A two-dimensional donor with mass ratio 0.1, odd in z: a lower bound from the local energy, built term by term

An electron moves in the xz plane at distance r from a charge 1 fixed at the origin, and at distance ρ from the z axis. Its mass is 0.1 along z and 1 across, so throughout, the z terms of ∇² and of products of gradients are divided by 0.1. E is the lowest level that is odd in z. In the crystal's effective atomic units
  H = −∇²/2 + V, with V = −1/r.
A large variational calculation gives E ≈ −0.0341552 (computed), and the continuum for this symmetry starts at 0. The task is to prove a lower bound without a basis set.

The configurations are 0 ≤ ρ ≤ r. The lowest state is unique and has no nodes beyond those that its symmetry forces, so it is χ times a function of r and ρ², where χ = z. As ∇²χ = 0, ∇²(χf) = χΔf, where Δf = ∇²f + 2∇χ·∇f/χ. Then, off the axis,
  |∇r|² = 10 − 9ρ²/r², |∇ρ|² = 1, ∇r·∇ρ = ρ/r, Δr = 21/r + 9ρ²/r³, Δρ = 0.

The local energy of φ = χ exp(−S) is
  W = Hφ/φ = V + ΔS/2 − |∇S|²/2.
For any state ψ of this form, integration by parts gives ⟨ψ|H − W|ψ⟩ = ∫|∇ψ − ψ∇φ/φ|²/2 ≥ 0, so E ≥ inf W (Barta's inequality). Here S must be finite inside the region. It may have cusps, but no kink across a line, which would add a delta function to W. W is concave in the coefficients of S, so optimizing them is a convex problem with one constraint for each configuration, and only a few constraints are active. Adding a multiple of f to S changes W at the rate Δf/2 − ∇S·∇f. It can raise the best bound by at most its coefficient times the sum of these rates, weighted by the active constraints' Lagrange multipliers. Limits are for ε → 0⁺. Where W diverges, the constraint is that its leading coefficient is not negative, and the rates are those of that coefficient. The rates use the printed coefficients. Multipliers and optimized values are only computed. The multipliers add up to 1, apart from those where W diverges, and negligible ones are left out. “Proved” means that W ≥ the bound, with its denominators cleared, was verified rigorously for all configurations by Bernstein subdivision. Proved bounds are rounded down, and the gaps and their percentages come from the bounds and E as printed.

Start with S = αr, for which
  W = (21α − 2)/(2r) + 9αρ²/(2r³) − 5α² + 9α²ρ²/(2r²).
With α = 0.0953, E ≥ −0.0455 is proved, which leaves a gap of 0.011 to the computed E.
At the optimum, the active constraints are:
  (1) r = 20, ρ = 0 (along the axis): W = −5α² + 21α/40 − 1/20, multiplier 1
  (2) r = ε, ρ = 0 (at the origin, along the axis): εW → 21α/2 − 1, multiplier 0.041
Constraint (1) lies on ρ = 0, where
  W = (21α − 2)/(2r) − 5α².

Each new term comes from a scan of simple ones, with constants sized from the variational wave function. Every candidate in turn is added, with all the coefficients roughly optimized, and one is picked by how much of the gap it closes, with a penalty for a long Δf. The other candidates shown are sampled afterwards, favouring those that gain, but leaving out any that beat it or nearly tie. Pairs of the candidates shown are tried too, though some may be skipped. A pair is kept only if it looks clearly better than those tried that include the term picked and have no tiny coefficient. The search also tries dropping a term that it added earlier, or changing any constant in it. These tries are reported only when they are adopted.

Round 1. About 50 candidates are tried for a term βf, including these:
  f = ρ²/r, Δf = 2/r − 5ρ²/r³ − 27ρ⁴/r⁵.
  f = ρ⁴/(50 + r)⁴, Δf = 12ρ²/(50 + r)⁴ − 116ρ⁴/(r(50 + r)⁵) − 36ρ⁶/(r³(50 + r)⁵) − 180ρ⁶/(r²(50 + r)⁶) + 200ρ⁴/(50 + r)⁶.
  f = ρ²/(r(50 + r)), Δf = 2/(r(50 + r)) − 5ρ²/(r³(50 + r)) − 27ρ⁴/(r⁵(50 + r)) − 5ρ²/(r²(50 + r)²) − 27ρ⁴/(r⁴(50 + r)²) + 20ρ²/(r(50 + r)³) − 18ρ⁴/(r³(50 + r)³).
  f = r²ρ²/(200 + r²), Δf = 2r²/(200 + r²) + 70ρ²/(200 + r²) − 150r²ρ²/(200 + r²)² + 72ρ⁴/(200 + r²)² + 80r⁴ρ²/(200 + r²)³ − 72r²ρ⁴/(200 + r²)³. It makes ε²W → −2β² at r = 1/ε, ρ = 1/ε, so β = 0.
With all the coefficients optimized again:
  f | rates at (1), (2) | weighted sum | best β | bound
  ρ²/r | 0.05, 1 | 0.091 | 0.026 | −0.0430
  ρ⁴/(50 + r)⁴ | 0, 0 | 0 | no gain (meaning under about 1% of what is left to gain)
  ρ²/(r(50 + r)) | 0.00071, 0.02 | 0.0015 | 1.3 | −0.0434
Keep ρ²/r, so that S = αr + βρ²/r.
With β = 0.026 and α = 0.093, E ≥ −0.0433 is proved, which leaves a gap of 0.0091.
At the optimum, the active constraints are:
  (1) r = 20, ρ = 0 (along the axis): W = −5α² + 21α/40 + β/20 − 1/20, multiplier 1
  (2) r = ε, ρ = 0 (at the origin, along the axis): εW → 21α/2 + β − 1, multiplier 0.031
  (3) r = ε, ρ = ε (at the origin, perpendicular to the axis): εW → 15α − 15β − 1, multiplier 0.0054

Round 2. About 50 candidates are tried for a term γf, including these:
  f = ρ⁴/r³, Δf = 12ρ²/r³ + 33ρ⁴/r⁵ − 135ρ⁶/r⁷.
  f = ρ²/(5 + r), Δf = 2/(5 + r) − 25ρ²/(r(5 + r)²) − 9ρ⁴/(r³(5 + r)²) − 18ρ⁴/(r²(5 + r)³) + 20ρ²/(5 + r)³.
  f = ρ²/(5 + r)², Δf = 2/(5 + r)² − 50ρ²/(r(5 + r)³) − 18ρ⁴/(r³(5 + r)³) − 54ρ⁴/(r²(5 + r)⁴) + 60ρ²/(5 + r)⁴.
One more from the sample is left out, because its weighted sum of rates is unreliable.
With all the coefficients optimized again:
  f | rates at (1), (2), (3) | weighted sum | best γ | bound
  ρ⁴/r³ | 0, 0, −45 | −0.24 | −0.015 | −0.0411
  ρ²/(5 + r) | 0.04, 0, 0 | 0.04 | no gain
  ρ²/(5 + r)² | 0.0016, 0, 0 | 0.0016 | no gain
Keep ρ⁴/r³, so that S = αr + βρ²/r + γρ⁴/r³.
With γ = −0.015, β = 0.048 and α = 0.091, E ≥ −0.0415 is proved, which leaves a gap of 0.0073.
At the optimum, the active constraints are:
  (1) r = 1/ε, ρ = 0 (far away, along the axis): W → −5α², multiplier 1
  (2) r = ε, ρ = 0 (at the origin, along the axis): εW → 21α/2 + β − 1, multiplier 0.06
  (3) r = 1.5ε, ρ = ε (at the origin, at 42° to the axis): εW → 25α/3 − 50β/27 − 2/3, multiplier 0.033

Round 3. About 50 candidates are tried for a term δf, including these:
  f = ρ⁶/r⁵, Δf = 30ρ⁴/r⁵ + 135ρ⁶/r⁷ − 315ρ⁸/r⁹.
  f = ρ², Δf = 2. It makes ε²W → −2δ² at r = 1/ε, ρ = 1/ε, so δ = 0.
  f = ρ²/(20 + r)², Δf = 2/(20 + r)² − 50ρ²/(r(20 + r)³) − 18ρ⁴/(r³(20 + r)³) − 54ρ⁴/(r²(20 + r)⁴) + 60ρ²/(20 + r)⁴.
  f = ρ²/(5 + r)².
  f = r²/(5 + r), Δf = 62/(5 + r) − 61r/(5 + r)² + 27ρ²/(r(5 + r)²) + 20r²/(5 + r)³ − 18ρ²/(5 + r)³.
With all the coefficients optimized again:
  f | rates at (1), (2), (3) | weighted sum | best δ | bound
  ρ⁶/r⁵ | 0, 0, 1.8 | 0.059 | 0.0081 | −0.0407
  ρ²/(20 + r)² | 0, 0, 0 | 0 | no gain
  ρ²/(5 + r)² | 0, 0, 0 | 0 | no gain
  r²/(5 + r) | −0.91, 0, 0 | −0.91 | −0.029 | −0.0392
Keep r²/(5 + r), so that S = αr + βρ²/r + γρ⁴/r³ + δr²/(5 + r).
With δ = −0.03, γ = −0.03, β = 0.09 and α = 0.1187, E ≥ −0.0394 is proved, which leaves a gap of 0.0052.
At the optimum, the active constraints are:
  (1) r = 14.5, ρ = 0 (along the axis): multiplier 0.85
  (2) r = 4.8, ρ = 3.3 (at 43° to the axis): multiplier 0.1
  (3) r = 1/ε, ρ = 0 (far away, along the axis): W → −5α² − 10αδ − 5δ², multiplier 0.05

Round 4. About 50 candidates are tried for a term ηf, including these:
  f = ln(30 + ρ²), Δf = 2/(30 + ρ²) − 4ρ²/(30 + ρ²)².
  f = rρ²/(5 + r), Δf = 2r/(5 + r) + 25ρ²/(r(5 + r)) + 9ρ⁴/(r³(5 + r)) + 9ρ⁴/(r²(5 + r)²) − 45ρ²/(5 + r)² + 20rρ²/(5 + r)³ − 18ρ⁴/(r(5 + r)³). It makes ε²W → −2η² at r = 1/ε, ρ = 1/ε, so η = 0.
  f = ρ⁴/(r³(5 + r)), Δf = 12ρ²/(r³(5 + r)) + 33ρ⁴/(r⁵(5 + r)) − 135ρ⁶/(r⁷(5 + r)) + 31ρ⁴/(r⁴(5 + r)²) − 63ρ⁶/(r⁶(5 + r)²) + 20ρ⁴/(r³(5 + r)³) − 18ρ⁶/(r⁵(5 + r)³).
  f = ρ²/(50 + r)², Δf = 2/(50 + r)² − 50ρ²/(r(50 + r)³) − 18ρ⁴/(r³(50 + r)³) − 54ρ⁴/(r²(50 + r)⁴) + 60ρ²/(50 + r)⁴.
  f = ln(2000 + r²), Δf = 62/(2000 + r²) − 40r²/(2000 + r²)² + 36ρ²/(2000 + r²)².
  f = ln(2000 + r² − ρ²), Δf = 60/(2000 + r² − ρ²) − 40r²/(2000 + r² − ρ²)² + 40ρ²/(2000 + r² − ρ²)².
  f = r²/(2000 + r²), Δf = 4000(62000 − 9r² + 36ρ²)/(2000 + r²)³.
With all the coefficients optimized again:
  f | rates at (1), (2), (3) | weighted sum | best η | bound
  ln(30 + ρ²) | 0.033, −0.010, 0.033 | 0.029 | 0.18 | −0.0373
  ρ⁴/(r³(5 + r)) | 0, 0.016, 0 | 0.0016 | 0.30 | −0.0389
  ρ²/(50 + r)² | 0.00024, −0.00028, 0 | 0.00018 | 15 | −0.0375
  ln(2000 + r²) | 0.0013, 0.013, 0 | 0.0024 | 0.044 | −0.0391
  ln(2000 + r² − ρ²) | 0.00082, 0.013, 0 | 0.0020 | no gain
  r²/(2000 + r²) | 0.00037, 0.013, 0 | 0.0016 | 0.14 | −0.0391
Keep ln(30 + ρ²), so that S = αr + βρ²/r + γρ⁴/r³ + δr²/(5 + r) + η ln(30 + ρ²).
With η = 0.18, δ = −0.05, γ = −0.02, β = 0.074 and α = 0.1342, E ≥ −0.0374 is proved, which leaves a gap of 0.0032.
At the optimum, the active constraints are:
  (1) r = 55, ρ = 7 (at 7° to the axis): multiplier 0.56
  (2) r = 6.8, ρ = 0 (along the axis): multiplier 0.32
  (3) r = 7.3, ρ = 5.1 (at 44° to the axis): multiplier 0.12

Round 5. Try other constants in the term r²/(5 + r), written as r²/(k + r):
  k = 10: −0.0368
  k = 30: −0.0369
Keep k = 10, so that S = αr + βρ²/r + γρ⁴/r³ + δr²/(10 + r) + η ln(30 + ρ²).
With η = 0.15, δ = −0.02, γ = −0.02, β = 0.072 and α = 0.1038, E ≥ −0.037 is proved, which leaves a gap of 0.0028.
At the optimum, the active constraints are:
  (1) r = 28, ρ = 5 (at 10° to the axis): multiplier 0.61
  (2) r = 8.1, ρ = 0 (along the axis): multiplier 0.28
  (3) r = 6.7, ρ = 4.7 (at 45° to the axis): multiplier 0.11

Round 6. About 45 candidates are tried for a term ζf, including these:
  f = ln(2000 + r²).
  f = ρ²/(50 + r), Δf = 2/(50 + r) − 25ρ²/(r(50 + r)²) − 9ρ⁴/(r³(50 + r)²) − 18ρ⁴/(r²(50 + r)³) + 20ρ²/(50 + r)³.
  f = r²ρ²/(500 + r²), Δf = 2r²/(500 + r²) + 70ρ²/(500 + r²) − 150r²ρ²/(500 + r²)² + 72ρ⁴/(500 + r²)² + 80r⁴ρ²/(500 + r²)³ − 72r²ρ⁴/(500 + r²)³. It makes ε²W → −2ζ² at r = 1/ε, ρ = 1/ε, so ζ = 0.
  f = ρ⁴/(5 + r)⁴, Δf = 12ρ²/(5 + r)⁴ − 116ρ⁴/(r(5 + r)⁵) − 36ρ⁶/(r³(5 + r)⁵) − 180ρ⁶/(r²(5 + r)⁶) + 200ρ⁴/(5 + r)⁶.
  f = r²ρ²/(200 + r²). It makes ε²W → −2ζ² at r = 1/ε, ρ = 1/ε, so ζ = 0.
With all the coefficients optimized again:
  f | rates at (1), (2), (3) | weighted sum | best ζ | bound
  ln(2000 + r²) | −0.0072, 0.0076, 0.012 | −0.00094 | −0.058 | −0.03676
  ρ²/(50 + r) | 0.0062, 0.017, −0.018 | 0.0066 | 0.12 | −0.03610
  ρ⁴/(5 + r)⁴ | 0.00016, 0, −0.0038 | −0.00032 | −0.83 | −0.03658
Keep ρ²/(50 + r), so that S = αr + βρ²/r + γρ⁴/r³ + δr²/(10 + r) + η ln(30 + ρ²) + ζρ²/(50 + r).
With ζ = 0.125, η = 0.12, δ = −0.02, γ = −0.022, β = 0.067 and α = 0.1041, E ≥ −0.03617 is proved, which leaves a gap of 0.0020.

In all, S = 0.1041r + 0.067ρ²/r − 0.022ρ⁴/r³ − 0.02r²/(10 + r) + 0.12 ln(30 + ρ²) + 0.125ρ²/(50 + r)
gives E ≥ −0.03617. The gap is 18% of the first one, and 5.9% of the binding energy. Optimized, all the terms give −0.0361, and leaving out one that was added earlier would give:
  without ρ²/r: −0.0405
  without ρ⁴/r³: −0.0383
  without r²/(10 + r): −0.0411
  without ln(30 + ρ²): −0.0377